Which orbitals give the best lower bound from a few operators: one Ga–N π bond and one unpaired electron of GaN⁻ at 1.66 Å

GaN⁻, with its nuclei 1.66 Å apart along z. We keep 3 electrons in 3 localized ROHF/def2-SVP orbitals of the doublet, and freeze the other 36. Filled in the mean field: 1 = πx(Ga–N). Half filled: 2 = pz(N). Empty: 3 = πx*(Ga–N).

Let a_p and b_p remove an up and a down electron from orbital p, and E_pq = a_p†a_q + b_p†b_q. Then H = Σ h_pq E_pq + ½ Σ (pq|rs) (E_pq E_rs − δ_qr E_ps) is defined by these rounded integrals, with h_pq = h_qp and (pq|rs) = (qp|rs) = (rs|pq). Any others are set to zero. That can drop small repulsion integrals, apart from their mean field, which we add to h. With that and the rounding, this H is only a model of the active space. Energies are in millihartree.
h11 = −1085, h22 = −1166, h33 = −549, h13 = 260
(11|11) = 500, (11|22) = 482, (11|33) = 342, (22|22) = 582, (22|33) = 332, (33|33) = 323
(12|12) = 25, (13|13) = 92, (23|23) = 12
(11|13) = −130, (22|13) = −136, (33|13) = −30
(12|23) = −12

E₀ is the lowest energy of this finite-basis H for N↑ = 2 up and N↓ = 1 down electrons. Write u_p = a_p†a_p and d_p = b_p†b_p for the occupations. ⟨H⟩ is linear in the moments, the expectation values of normal-ordered products, which make up the reduced density matrices (RDMs). As H is real, we can take the state to be real, so that a product and its adjoint have the same moment. Minimizing ⟨H⟩ over all values of the moments that meet a chosen set of necessary conditions is a semidefinite program, and gives a lower bound (the variational 2-RDM method, or bootstrap).

The N-representability conditions that we impose are:
- Sum rules: ⟨(N↑ − 2)X⟩ = ⟨(N↓ − 1)X⟩ = 0, where X is 1, a_p†a_q or b_p†b_q.
- Box bounds: a product of occupations has a moment between 0 and 1, and any other moment is within ±0.5.
- ⟨A†A⟩ ≥ 0 for each single operator A that is a product of one or two creators or annihilators.
- The square O†O has ⟨O†O⟩ ≥ 0 for every real combination O of the operators in a chosen basis, so that their moment matrix ⟨A†B⟩ is positive semidefinite. It has a block for each way of changing N↑ and N↓: a†a (with b†b and 1), a†b, b†a, aa, ba, bb, a†a†, a†b†, b†b†, a, b, a† and b†. Complete blocks give the P (pair), Q (hole pair) and G (particle–hole) conditions.

This H is small enough to diagonalize, so we do that first. To make a trial state, we take the main kets of the exact lowest state, and optimize and round their amplitudes. This trial state, which we don't normalize, gives an upper bound. In its kets, pq creates the singlet pair a_p†b_q† + a_q†b_p†, pp creates a_p†b_p†, and a lone p creates a_p†.
ψ = 200|11 2⟩ − 33|33 2⟩ − 15|23 1⟩ + 3|13 2⟩
Its energy is U ≈ −1913.574, and its correlation energy, counted from its first ket, is 16.6. The orbitals hold 1.93, 1.00 and 0.07 electrons. By the gap we mean U minus the lower bound, and by a gain or loss a rise or fall of the lower bound. We also solve with complete blocks beforehand, and use that bound and E₀ to judge our progress and decide when to stop.

We start with an empty basis. The bound is then −2421.

A complete block is the same condition in any orbitals, but a few operators are not, and nor are the box bounds. We add up to 19 operators in these orbitals, and then start again in atom-centred orbitals that span the same space. To set that budget, we made a first run in each set of orbitals, not shown here. Each could go past 13 operators while its gap was still large, but had to stop once it had 25 or more. They added 19 and 22 respectively. We took the smallest number, but at least 13. At each step we look for single operators or small groups that would rule out the current minimizer, and shortlist them, mainly by cheap estimates that use ψ. We try each candidate by solving again, and keep the one that raises the bound most per operator. Those that we show or work through are picked afterwards: the winner, and a sample that favours large gains and violations. Choices are made before rounding, and ties or very near ties are broken arbitrarily. Gains, losses and computed bounds follow from the rounded gaps, so a very small gain or loss shows as zero. Moments, matrix entries, weights and other diagnostics are each rounded from unrounded values, so they can disagree in the last digits, or show as zero when small. Numbers are computed in floating point unless they are called proved. Proved bounds are rounded outwards, and the windows between them come from the printed numbers, as do percentages. By the minimizer we mean the optimal moments, taken near their analytic centre if they aren't unique.

In tables, O combines the new operators, and perhaps some already in the basis, so that its square has a negative average at the minimizer.

Steps 1 to 6, showing only what we keep:
step | gap | add | O | ⟨O†O⟩ | in ψ | gain
1 | 507 | a1†a3, b1†b3, d3 | a1†a3 + 0.7 b1†b3 + 0.7 d3 | −1.4 | 0.04 | 198
2 | 309 | u3 | u3 + b1†b3 | −1.0 | 0.06 | 100
3 | 209.4 | a3†a1 | b1†b3 + 0.4 a3†a1 | −0.24 | 0.062 | 36.7
4 | 172.7 | b3†b1 | a1†a3 + 0.5 b3†b1 | −0.26 | 0.11 | 21.7
5 | 151.0 | a1†b2†, a2†b1†, a2†b3†, a3†b2† | a1†b2† + a2†b1† − a2†b3† − 0.7 a3†b2† | −3.8 | 0.39 | 62.8
6 | 88.2 | u1 | a1†a3 + 0.9 b1†b3 − 0.7 u1 + 0.5 b3†b1 | −0.45 | 0.45 | 19.1

The dual solution is a certificate: it writes ⟨H⟩ as the bound plus nonnegative terms, such as weighted squares. A term's slack is its value in ψ, so the slacks add up to the gap and show where the bound, or ψ, falls short. In a tight certificate, an operator's square can therefore have a large weight only if the operator nearly annihilates ψ. A certificate's split into squares isn't unique, so squares that we quote in different places can come from different splits.

Step 7. The gap is 69.1. We try 22 candidates, and show 11.
Terms with most slack, taking at most one from each block: 50(0.5 + ⟨a1†b1†b2a2⟩) has 25; 24(0.5 − ⟨a1†b3†b2a2⟩) has 12; 24(0.5 − ⟨a2†b2†b1a3⟩) has 12.
(a) The minimizer has ⟨a1†b1†b2a2⟩ = −0.5 (0.00 in ψ; coefficient 50 in ⟨H⟩, counting every term with this moment) and ⟨a1†b3†b2a2⟩ = 0.5 (0.00 in ψ; coefficient −24 in ⟨H⟩). For A = a2†b1, B = a2†b3, C = a1†b2 and D = a3†b2,
⟨A†A⟩ = ⟨d1⟩ − ⟨u2d1⟩ = 0
⟨A†B⟩ = ⟨b1†b3⟩ − ⟨u2b1†b3⟩ = 0.00, ⟨B†B⟩ = ⟨d3⟩ − ⟨u2d3⟩ = 0
⟨A†C⟩ = −⟨a1†b1†b2a2⟩ = 0.5, ⟨B†C⟩ = −⟨a1†b3†b2a2⟩ = −0.5, ⟨C†C⟩ = ⟨d2⟩ − ⟨u1d2⟩ = 0
⟨A†D⟩ = −⟨a2†b2†b1a3⟩ = −0.5, ⟨B†D⟩ = −⟨a2†b2†b3a3⟩ = 0.5, ⟨C†D⟩ = −⟨d2a1†a3⟩ = −0.22, ⟨D†D⟩ = ⟨d2⟩ − ⟨u3d2⟩ = 0
So O = A − B − 0.9C + 0.9D has ⟨O†O⟩ = −3.2, against 0 in ψ.
Adding a1†b2, a2†b1, a2†b3 and a3†b2 would constrain ⟨a1†b1†b2a2⟩, ⟨a1†b3†b2a2⟩, ⟨a2†b2†b1a3⟩ and ⟨a2†b2†b3a3⟩, whose box-bound terms have slack 25 + 12 + 12 + 12 = 61. They gain 62.4.
(b) The minimizer has ⟨a1†b3†b2a2⟩ = 0.5 (0.00 in ψ; coefficient −24 in ⟨H⟩), ⟨d2⟩ = 0.00, ⟨d3⟩ = 0.05, ⟨u1d2⟩ = 0.00 and ⟨u2d3⟩ = 0.05. For O = a1†b2 + a2†b3,
⟨O†O⟩ = [⟨d2⟩ − ⟨u1d2⟩] + [⟨d3⟩ − ⟨u2d3⟩] − 2⟨a1†b3†b2a2⟩ = 0.00 + 0.00 − 1.00 = −1.00, against 0 in ψ.
Adding a1†b2 and a2†b3 would constrain ⟨a1†b3†b2a2⟩, whose box-bound term has slack 12. They gain 12.0.
Gains from other candidates: a2†a1, a2†a3, b1†b2 and b3†b2 → 59.4; d1 → 1.3; a1†b2 and a2†b1 → 25.0; a2†b3 and a3†b2 → 12.0; b3a1, b2a2, b1a3 and b3a3 → 35.9; b3a1, b2a2 and b3a3 → 23.9; a1†b1†, a1†b3† and a2†b2† → 37.2; a1†b1†, a1†b3†, a2†b2† and a3†b3† → 50.6; a1†b1† and a2†b2† → 25.0.
We keep a1†b2, a2†b1, a2†b3 and a3†b2. Since a1†b2 puts an electron into the nearly full πx(Ga–N), it nearly annihilates ψ, and its square averages to about 0 there. The new certificate has a1†b2 in the square of a2†b1 − 0.64 a1†b2 − 0.48 a2†b3 − 0.14 a3†b2, with weight 39, and its cross terms with a1†b2 supply all of the coefficient 50 of ⟨a1†b1†b2a2⟩ in ⟨H⟩.

If a square averages to −v at the minimizer, forcing it up to zero should raise the bound by about kv²/2, where k is its stiffness. A new operator often gains more than that, since it allows other squares too. One extra solve gives the stiffness of every square: 1/k = gᵀ(∇²Φ)⁻¹g, where g is the gradient of that average with respect to the independent moments, and Φ = −μ Σ log det is the interior-point solver's barrier, summed over the blocks and scalar inequalities, at the central path's point with μ = gap/200. These estimates can be a poor guide, so we leave them out at steps where box bounds account for much of the gap.

Step 8. The gap is 6.74. We try 18 candidates, and show 9.
Slack in each block or other part of the certificate, leaving out any that rounds to zero: box bounds 0.5, single operators 1.4, a†a 3.8, a†b† 1.0.
(a) The minimizer has ⟨u1d3⟩ = 0.054 (0.01 in ψ), ⟨a1†b1†b3a3⟩ = −0.20 (−0.16 in ψ; coefficient 184 in ⟨H⟩), ⟨d1⟩ = 0.93, ⟨d3⟩ = 0.054 and ⟨u3d1⟩ = 0.05. For O = a1†b3 − 0.2 a3†b1,
⟨O†O⟩ = [⟨d3⟩ − ⟨u1d3⟩] + 0.04[⟨d1⟩ − ⟨u3d1⟩] + 0.4⟨a1†b1†b3a3⟩ = 0.000 + 0.035 − 0.080 = −0.045, against 0.0012 in ψ.
Adding a1†b3 and a3†b1 would give the enlarged matrix the lowest eigenvalue −0.043, whose eigenvector's square has stiffness 6100, which suggests a gain of 5.6. They gain 4.12, though neither helps alone.
(b) The minimizer has ⟨a2†b3†b2a3⟩ = −0.095 (0.01 in ψ; coefficient 24 in ⟨H⟩), ⟨u3⟩ = 0.06, ⟨u2u3⟩ = 0.05 and ⟨d2d3⟩ = 0. For O = a2†a3 + 0.8 b2†b3,
⟨O†O⟩ = [⟨u3⟩ − ⟨u2u3⟩] + 0.64[⟨d3⟩ − ⟨d2d3⟩] + 1.6⟨a2†b3†b2a3⟩ = 0.010 + 0.035 − 0.152 = −0.107, against 0.037 in ψ.
Adding a2†a3 and b2†b3 would give eigenvalue −0.064 and stiffness 460, so we expect 0.94. They gain 0.73, though neither helps alone.
Gains from other candidates: a2†b2 and a3†b3 → 0.73; b1†a3 and b3†a1 → 0.62; b1a1 and b3a3 → 4.12; b3a1 and b3a3 → 0.82; a1†b1† and a1†b3† → 0.07; a1†b1† and a3†b1† → 0.14; a1†b1† and a3†b3† → 0.94.
We keep a1†b3 and a3†b1. To see why a1†b3 and a3†b1 go together, note that a1†b3|33 2⟩ = −a3†b1|11 2⟩. These kets have amplitudes −33 and 200 in ψ, so they cancel in a1†b3 − 0.17 a3†b1. Its square averages to 0.00002 in ψ, against 0.026 for a1†b3 alone. The new certificate has a3†b1 in the square of a1†b3 − 0.17 a3†b1, with weight 177, and its cross terms with a3†b1 supply 62 of the coefficient 184 of ⟨a1†b1†b3a3⟩ in ⟨H⟩.

Step 9. The gap is 2.620. We try 15 candidates, and show 8.
add | lowest eigenvector of the enlarged matrix | eigenvalue −v | eigenvector's square in ψ | k | kv²/2 | gain
a2†a3, b2†b3 | 0.8 a2†a3 + 0.7 b2†b3 | −0.079 | 0.024 | 470 | 1.5 | 0.863
d2 | 0.6 b1†b3 + 0.5 u3 − 0.4 d2 − 0.4 d3 + … | −0.0031 | 0.00038 | 12000 | 0.058 | 0.371
a1†b1 | 0.8 a1†b3 + 0.6 a1†b1 − 0.1 a3†b1 | −0.012 | <0.0001 | 7300 | 0.53 | 1.089
a2†b2, a3†b3 | 0.7 a2†b2 − 0.7 a3†b3 + 0.1 a3†b1 − 0.05 a1†b3 | −0.10 | <0.001 | 500 | 2.5 | 2.290
a3†b3 | 0.8 a1†b3 − 0.6 a3†b3 − 0.09 a3†b1 | −0.0089 | 0.00011 | 18000 | 0.71 | 1.072
b3a2, b2a3 | 0.8 b2a3 + 0.7 b3a2 | −0.079 | 0.024 | 440 | 1.4 | 0.863
a1†b1†, a1†b3† | 0.8 a1†b3† − 0.5 a1†b1† | −0.0032 | 0.0053 | 7300 | 0.037 | 0.048
a1†b1†, a3†b1† | 0.8 a3†b1† − 0.6 a1†b1† | −0.0048 | 0.0010 | 730 | 0.008 | 0.046
We keep a2†b2 and a3†b3.

With 19 operators added, the bound is −1913.904 and the gap is 0.330.

The sum-of-squares certificate for the conditions that we chose, rounded to rational numbers and verified in exact arithmetic, proves E₀ ≥ −1913.905. These are some of its main squares:
weight | operator | slack
287 | a1†b3 − 0.42 a3†b3 − 0.13 a3†b1 + … | 0.006
167 | a1†a3 + 0.53 b1†b3 + 0.24 u3 + 0.18 b3†b1 + … | 0.084
108 | b1†b3 + 0.62 u3 − 0.45 d3 + 0.16 a3†a1 + … | 0.188
Note that a1†a3|33 2⟩ = b3†b1|11 2⟩. These kets have amplitudes −33 and 200 in ψ, so they cancel in a1†a3 + 0.17 b3†b1. Its square averages to 0.00025 in ψ, against 0.026 for a1†a3 alone.
Note that b1†b3|33 2⟩ = a3†a1|11 2⟩. These kets have amplitudes −33 and 200 in ψ, so they cancel in b1†b3 + 0.17 a3†a1. Its square averages to 0.0080 in ψ, against 0.034 for b1†b3 alone.

With the trial state, we have proved −1913.905 ≤ E₀ ≤ −1913.574, a window of 0.331, or 2.0% of ψ's correlation energy. Our earlier diagonalization gave E₀ ≈ −1913.578, so the lower bound is off by 0.327 and the upper by 0.004.

Now take atom-centred orbitals. In terms of the first set of orbitals χ, they are:
1 = px(Ga) ≈ 0.48χ1 + 0.88χ3
2 = px(N) ≈ 0.88χ1 − 0.48χ3
3 = pz(N) ≈ χ2
The integrals are rounded afresh, so E₀ may change a little:
h11 = −455, h22 = −1180, h33 = −1165, h12 = −88
(11|11) = 316, (11|22) = 256, (11|33) = 252, (22|22) = 680, (22|33) = 562, (33|33) = 582
(12|12) = 6, (13|13) = 5, (23|23) = 33
(22|12) = −9, (33|12) = −9

As before, we first diagonalize H, solve with complete blocks, and make a trial state:
ψ = 100|22 3⟩ + 81|12 3⟩ + 22|11 3⟩ + 11|23 1⟩
Its energy is U ≈ −1913.422, and its correlation energy, counted from the determinant of its most occupied natural orbitals, is 18.3. The orbitals hold 0.57, 1.43 and 1.00 electrons.

With the same starting basis, the bound is −2146.0.

Step 1. The gap is 232.6. We try 22 candidates, and show 7.
Terms with most slack: 66(0.5 + ⟨a2†b2†b3a3⟩) has 33; 66(0.5 + ⟨a2†b3†b2a3⟩) has 31.
(a) The minimizer has ⟨d2⟩ = 0 (0.68 in ψ), ⟨d1⟩ = 0 (0.32 in ψ), ⟨d1d2⟩ = 0 and ⟨b1†b2⟩ = 0.5. For O = d1 − b1†b2,
⟨O†O⟩ = ⟨d1⟩ + [⟨d2⟩ − ⟨d1d2⟩] − 2⟨b1†b2⟩ = 0.00 + 0.00 − 1.00 = −1.00, against 0.12 in ψ.
Adding d1 and b1†b2 would constrain ⟨b1†b2⟩, whose box-bound term has slack 11. They gain 78.4.
(b) The minimizer has ⟨d3⟩ = 1 (0.01 in ψ), ⟨d1d3⟩ = 0, ⟨d2d3⟩ = 0 and ⟨d3b1†b2⟩ = 0. For O = b1†b3† + b2†b3†,
⟨O†O⟩ = [1 − ⟨d1⟩ − ⟨d3⟩ + ⟨d1d3⟩] + [1 − ⟨d2⟩ − ⟨d3⟩ + ⟨d2d3⟩] + 2[⟨d3b1†b2⟩ − ⟨b1†b2⟩] = 0.00 + 0.00 − 1.00 = −1.00, against 0.12 in ψ.
Adding b1†b3† and b2†b3† would constrain ⟨b1†b2⟩, whose box-bound term has slack 11. They gain 78.4.
Gains from other candidates: b2†b1 and d2 → 78.4; a1†b1, a1†b2 and a2†b2 → 24.0; a2†b2 and a3†b3 → 33.0; b2a1, b1a2 and b2a2 → 24.0; a2†b2† and a3†b3† → 33.0.
We keep d1 and b1†b2. The operator b1†b2 − 1.5 d1 takes an electron from the antibonding combination of px(N) and px(Ga), φ2 − 1.5φ1 (where φ_p is orbital p), which holds only 0.03 down electrons. So its square averages to only 0.083 in ψ, against 0.68 for b1†b2 alone. The new certificate has b1†b2 in the square of b1†b2 − 0.95 d1, with weight 93, and its cross terms with b1†b2 supply all of the coefficient −176 of ⟨b1†b2⟩ in ⟨H⟩.

Step 2. The gap is 154.2. We try 22 candidates, and show 13.
Terms with most slack: 66(0.5 + ⟨a2†b2†b3a3⟩) has 33; 66(0.5 + ⟨a2†b3†b2a3⟩) has 31.
(a) The minimizer has ⟨a1†b1†b3a3⟩ = −0.5 (0.00 in ψ; coefficient 10 in ⟨H⟩), ⟨a1†b1†b2a2⟩ = −0.5 (0.10 in ψ; coefficient 12 in ⟨H⟩), ⟨a2†b2†b3a3⟩ = −0.5 (0.00 in ψ; coefficient 66 in ⟨H⟩), ⟨u1d1⟩ = 0, ⟨u2d2⟩ = 0.47 and ⟨u3d3⟩ = 0. For O = b1a1 + b3a3 + 0.7 b2a2,
⟨O†O⟩ = ⟨u1d1⟩ + ⟨u3d3⟩ + 0.49⟨u2d2⟩ + 2⟨a1†b1†b3a3⟩ + 1.4⟨a1†b1†b2a2⟩ + 1.4⟨a2†b2†b3a3⟩ = 0.00 + 0.00 + 0.23 − 1.00 − 0.70 − 0.70 = −2.17, against 0.38 in ψ.
Adding b1a1, b2a2 and b3a3 would constrain ⟨a2†b2†b3a3⟩, ⟨a1†b1†b2a2⟩ and ⟨a1†b1†b3a3⟩, whose box-bound terms have slack 33 + 7 + 5 = 45. They gain 24.4.
(b) The minimizer has ⟨a2†b3†b2a3⟩ = −0.5 (−0.03 in ψ; coefficient 66 in ⟨H⟩), ⟨u2u3⟩ = 1 (0.75 in ψ), ⟨u2⟩ = 1, ⟨d2⟩ = 0.47, ⟨d3⟩ = 0 and ⟨d2d3⟩ = 0. For O = a3†a2 + 0.8 b2†b3 + 0.5 b3†b2,
⟨O†O⟩ = [⟨u2⟩ − ⟨u2u3⟩] + 0.64[⟨d3⟩ − ⟨d2d3⟩] + 0.25[⟨d2⟩ − ⟨d2d3⟩] + 1.6⟨a2†b2†b3a3⟩ + ⟨a2†b3†b2a3⟩ = 0.00 + 0.00 + 0.12 − 0.80 − 0.50 = −1.18, against 0.14 in ψ.
Adding a3†a2, b2†b3 and b3†b2 would constrain ⟨a2†b2†b3a3⟩ and ⟨a2†b3†b2a3⟩, whose box-bound terms have slack 33 + 31 = 64. They gain 61.0, though none of them helps alone.
(c) The minimizer has ⟨u3⟩ = 1, ⟨u2d3⟩ = 0 and ⟨u3d2⟩ = 0.47. For O = a2†b3† + a3†b2†,
⟨O†O⟩ = [1 − ⟨u2⟩ − ⟨d3⟩ + ⟨u2d3⟩] + [1 − ⟨u3⟩ − ⟨d2⟩ + ⟨u3d2⟩] + 2⟨a2†b3†b2a3⟩ = 0.00 + 0.00 − 1.00 = −1.00, against 0.18 in ψ.
Adding a2†b3† and a3†b2† would constrain ⟨a2†b3†b2a3⟩, whose box-bound term has slack 31. They gain 33.0.
Gains from other candidates: a2†a1 and u3 → 24.4; a2†a3, a3†a2 and b2†b3 → 52.1; a2†a3 and b2†b3 → 19.1; a3†a2 and b2†b3 → 32.4; a2†b2 and a3†b3 → 33.0; a2†b3 and a3†b2 → 33.0; b1†a1 and b1†a2 → 16.3; a1†b1†, a1†b2† and a2†b1† → 23.9; a1†b1† and a2†b1† → 16.3; a2†b2† and a3†b3† → 33.0.
We keep a3†a2, b2†b3 and b3†b2.

Step 3. The gap is 93.2. We try 22 candidates, and show 12.
(a) The minimizer has ⟨a1†b1†b2a2⟩ = −0.5 (0.10 in ψ; coefficient 12 in ⟨H⟩), ⟨u1⟩ = 0.05, ⟨u3⟩ = 0.95, ⟨d2⟩ = 0.48, ⟨u1u2⟩ = 0.05, ⟨d1d2⟩ = 0, ⟨u3a1†a2⟩ = 0.5 and ⟨u3b1†b2⟩ = 0.5. For O = a2†a1 + 0.7 b1†b2 − 0.5 u3,
⟨O†O⟩ = [⟨u1⟩ − ⟨u1u2⟩] + 0.49[⟨d2⟩ − ⟨d1d2⟩] + 0.25⟨u3⟩ + 1.4⟨a1†b1†b2a2⟩ − ⟨u3a1†a2⟩ − 0.7⟨u3b1†b2⟩ = 0.00 + 0.24 + 0.24 − 0.70 − 0.50 − 0.35 = −1.07, against 0.26 in ψ.
Adding a2†a1 and u3 would constrain ⟨u3a1†a2⟩, ⟨a1†b1†b2a2⟩, ⟨d1a1†a2⟩ and ⟨u3b1†b2⟩, whose box-bound terms have slack 10 + 7 + 4 + 1 = 22. They gain 24.7, and separately they gain 9.3 and 0.1.
(b) The minimizer has ⟨d3a1†a2⟩ = 0.5 (0.00 in ψ; coefficient −18 in ⟨H⟩), ⟨d3⟩ = 0.05, ⟨u1d3⟩ = 0.05 and ⟨u2d3⟩ = 0.05. For O = a1†b3 + a2†b3,
⟨O†O⟩ = [⟨d3⟩ − ⟨u1d3⟩] + [⟨d3⟩ − ⟨u2d3⟩] − 2⟨d3a1†a2⟩ = 0.00 + 0.00 − 1.00 = −1.00, against 0 in ψ.
Adding a1†b3 and a2†b3 would constrain ⟨d3a1†a2⟩, whose box-bound term has slack 6. They gain 9.0.
Gains from other candidates: the constant and a2†a1 → 23.1; the constant, a2†a1 and b2†b1 → 31.1; a2†a1 → 9.3; a2†a1, u3 and b2†b1 → 35.4; a2†a1 and d3 → 14.0; a2†a3 → 3.4; b1†a1 and b1†a2 → 14.4; b1†a1, b1†a2 and b2†a2 → 22.1; a1†b1† and a2†b1† → 16.2; a1†b1†, a2†b1† and a3†b3† → 20.7.
We keep a2†a1 and u3.

Step 4. The gap is 68.5. We try 22 candidates, and show 10.
(a) The minimizer has ⟨a1†b1†b3a3⟩ = −0.5 (0.00 in ψ; coefficient 10 in ⟨H⟩), ⟨u1d1⟩ = 0 and ⟨u3d3⟩ = 0. For O = b1a1 + b3a3,
⟨O†O⟩ = ⟨u1d1⟩ + ⟨u3d3⟩ + 2⟨a1†b1†b3a3⟩ = 0.00 + 0.00 − 1.00 = −1.00, against 0.02 in ψ.
Adding b1a1 and b3a3 would constrain ⟨a1†b1†b3a3⟩, whose box-bound term has slack 5. They gain 5.0.
(b) The minimizer has ⟨a1†b2†b1a2⟩ = −0.5 (0.26 in ψ; coefficient 12 in ⟨H⟩), ⟨u1⟩ = 0.45, ⟨u2⟩ = 0.59, ⟨u2d1⟩ = 0.44, ⟨u2d2⟩ = 0.10, ⟨a1†a2⟩ = 0.5, ⟨d1a1†a2⟩ = 0.04 and ⟨u2b1†b2⟩ = 0.5. For O = b1†a2 − 0.8 b1†a1 + 0.8 b2†a2,
⟨O†O⟩ = [⟨u2⟩ − ⟨u2d1⟩] + 0.64[⟨u1⟩ − ⟨u1d1⟩] + 0.64[⟨u2⟩ − ⟨u2d2⟩] − 1.6[⟨a1†a2⟩ − ⟨d1a1†a2⟩] − 1.6⟨u2b1†b2⟩ + 1.28⟨a1†b2†b1a2⟩ = 0.15 + 0.29 + 0.31 − 0.74 − 0.80 − 0.64 = −1.43, against 0.03 in ψ.
Adding b1†a1, b1†a2 and b2†a2 would constrain ⟨a1†b2†b1a2⟩, ⟨a1†a2⟩ and ⟨u2b1†b2⟩, whose box-bound terms have slack 9 + 9 + 2 = 20. They gain 14.3.
(c) The minimizer has ⟨u3⟩ = 0.96, ⟨d1⟩ = 0.44, ⟨u1u2⟩ = 0.04, ⟨d1d2⟩ = 0, ⟨u3a1†a2⟩ = 0.5 and ⟨u3b1†b2⟩ = 0.50. For O = a2†a1 + b2†b1 − 0.7 u3,
⟨O†O⟩ = [⟨u1⟩ − ⟨u1u2⟩] + [⟨d1⟩ − ⟨d1d2⟩] + 0.49⟨u3⟩ + 2⟨a1†b2†b1a2⟩ − 1.4⟨u3a1†a2⟩ − 1.4⟨u3b1†b2⟩ = 0.41 + 0.44 + 0.47 − 1.00 − 0.70 − 0.70 = −1.08, against 0.40 in ψ.
Adding b2†b1 would constrain ⟨a1†b2†b1a2⟩, whose box-bound term has slack 9. It gains 10.7.
Gains from other candidates: u1 → 12.2; a1†a2 → 17.6; u2 → 12.0; d2 → 0.0; a1†b3 and a3†b1 → 5.0; b3a1 and b1a3 → 3.5; a1†b1†, a1†b2† and a2†b1† → 16.2.
We keep a1†a2, which moves an electron from px(N) to px(Ga).

Step 5. The gap is 50.9. We try 22 candidates, and show 7.
Terms with most slack: the square of u3 − 0.98 a2†a1 − 0.94 b1†b2 − 0.82 a1†a2 + … with weight 41 has 19; 10(0.5 + ⟨a1†b3†b1a3⟩) has 5.
The off-diagonal moments that lower the minimizer's energy most, relative to ψ, are ⟨a1†a2⟩ = 0.49 (0.40 in ψ; coefficient −176 in ⟨H⟩), ⟨b1†b2⟩ = 0.49 (0.44 in ψ; coefficient −176 in ⟨H⟩), ⟨a1†b3†b1a3⟩ = −0.5 (0.04 in ψ; coefficient 10 in ⟨H⟩) and ⟨a1†b1†b3a3⟩ = −0.5 (0.00 in ψ; coefficient 10 in ⟨H⟩).
add | O | ⟨O†O⟩ | in ψ | gain
u1 | u1 − 0.7 a1†a2 + 0.6 b1†b2 − 0.4 u3 | −0.14 | 0.15 | 7.5
u2 | u2 − 0.7 a2†a1 − 0.6 b1†b2 | −0.14 | 0.20 | 8.0
b2†b1 | u3 − 0.6 b1†b2 − 0.6 b2†b1 − 0.5 a2†a1 − 0.4 a1†a2 | −0.065 | 0.15 | 0.6
a1†b1, a2†b1 | a2†b1 + 0.4 a1†b1 | −0.090 | 0.0049 | 9.4
a1†b1, a3†b3 | a3†b3 − 0.6 a1†b1 | −0.42 | 0.16 | 4.1
a1†b3, a3†b1 | a1†b3 − a3†b1 | −1.0 | 0 | 5.0
b1a1, b3a3 | b1a1 + b3a3 | −1.0 | 0.02 | 5.0
We keep u2, which counts the up electrons in px(N). The operator u2 − 1.8 a2†a1 takes an electron from the antibonding combination of px(N) and px(Ga), φ2 − 1.8φ1, which holds only 0.03 up electrons. So its square averages to only 0.11 in ψ, against 0.76 for u2 alone. The new certificate has u2 in the square of u2 − 0.76 a2†a1 − 0.43 d1 + 0.31 a1†a2 + …, with weight 90, and its cross terms with u2 supply −138 of the coefficient −176 of ⟨a1†a2⟩ in ⟨H⟩.

Steps 6 to 13, showing only what we keep:
step | gap | add | O | ⟨O†O⟩ | in ψ | gain
6 | 42.9 | 1 | u2 + 0.6 a1†a2 − 0.5 b1†b2 − 0.7 | −0.091 | 0.077 | 8.7
7 | 34.2 | b1a2, b2a2 | b2a2 − 0.7 b1a2 | −0.31 | 0.085 | 9.2
8 | 24.96 | b1a1 | b1a1 − 0.3 b1a2 | −0.027 | 0.0002 | 4.94
9 | 20.02 | b3a3 | b1a1 + 0.6 b3a3 | −0.43 | 0.022 | 4.55
10 | 15.47 | d2 | a2†a1 − u2 − 0.8 d2 + 0.5 | −0.17 | 0.21 | 2.41
11 | 13.06 | b2†b1 | u3 − 0.8 b2†b1 − 0.3 b1†b2 − 0.5 | −0.023 | 0.035 | 2.83
12 | 10.23 | a3†a1, b3†b1 | a3†a1 + 0.8 b3†b1 | −0.60 | 0.27 | 4.50
13 | 5.73 | b2a1 | b1a1 + 0.4 b3a3 − 0.3 b2a1 | −0.026 | <0.0001 | 1.41

With 19 operators added, the bound is −1917.74 and the gap is 4.32.

The sum-of-squares certificate for the conditions that we chose, rounded to rational numbers and verified in exact arithmetic, proves E₀ ≥ −1917.75. These are some of its main squares:
weight | operator | slack
241 | b1a1 − 0.19 b2a1 − 0.18 b1a2 + 0.08 b2a2 + … | 0.03
164 | u2 − 0.82 a2†a1 + 0.77 u3 − 1.14 + … | 0.04
99 | b2†b1 − 0.6 d2 − 0.58 a2†a1 + 0.4 + … | 0.12
The operator b2a1 − 0.5 b2a2 takes an electron from the antibonding combination of px(Ga) and px(N), φ1 − 0.5φ2, which holds only 0.03 up electrons. So its square averages to only 0.018 in ψ, against 0.22 for b2a1 alone.

With the trial state, we have proved −1917.75 ≤ E₀ ≤ −1913.42, a window of 4.33, or 24% of ψ's correlation energy. Our earlier diagonalization gave E₀ ≈ −1913.43, so the lower bound is off by 4.32 and the upper by 0.01.

Each set of orbitals has its own trial state, and complete blocks would leave them gaps of 0.004 and 0.009. So to compare them, we give how far each gap is above that:
operators added, at most | localized orbitals | atom-centred orbitals
0 | 507 | 232.6
4 | 209.4 | 154.2
8 | 151.0 | 50.9
11 | 69.1 | 34.2
15 | 6.74 | 13.05
19 | 0.326 | 4.31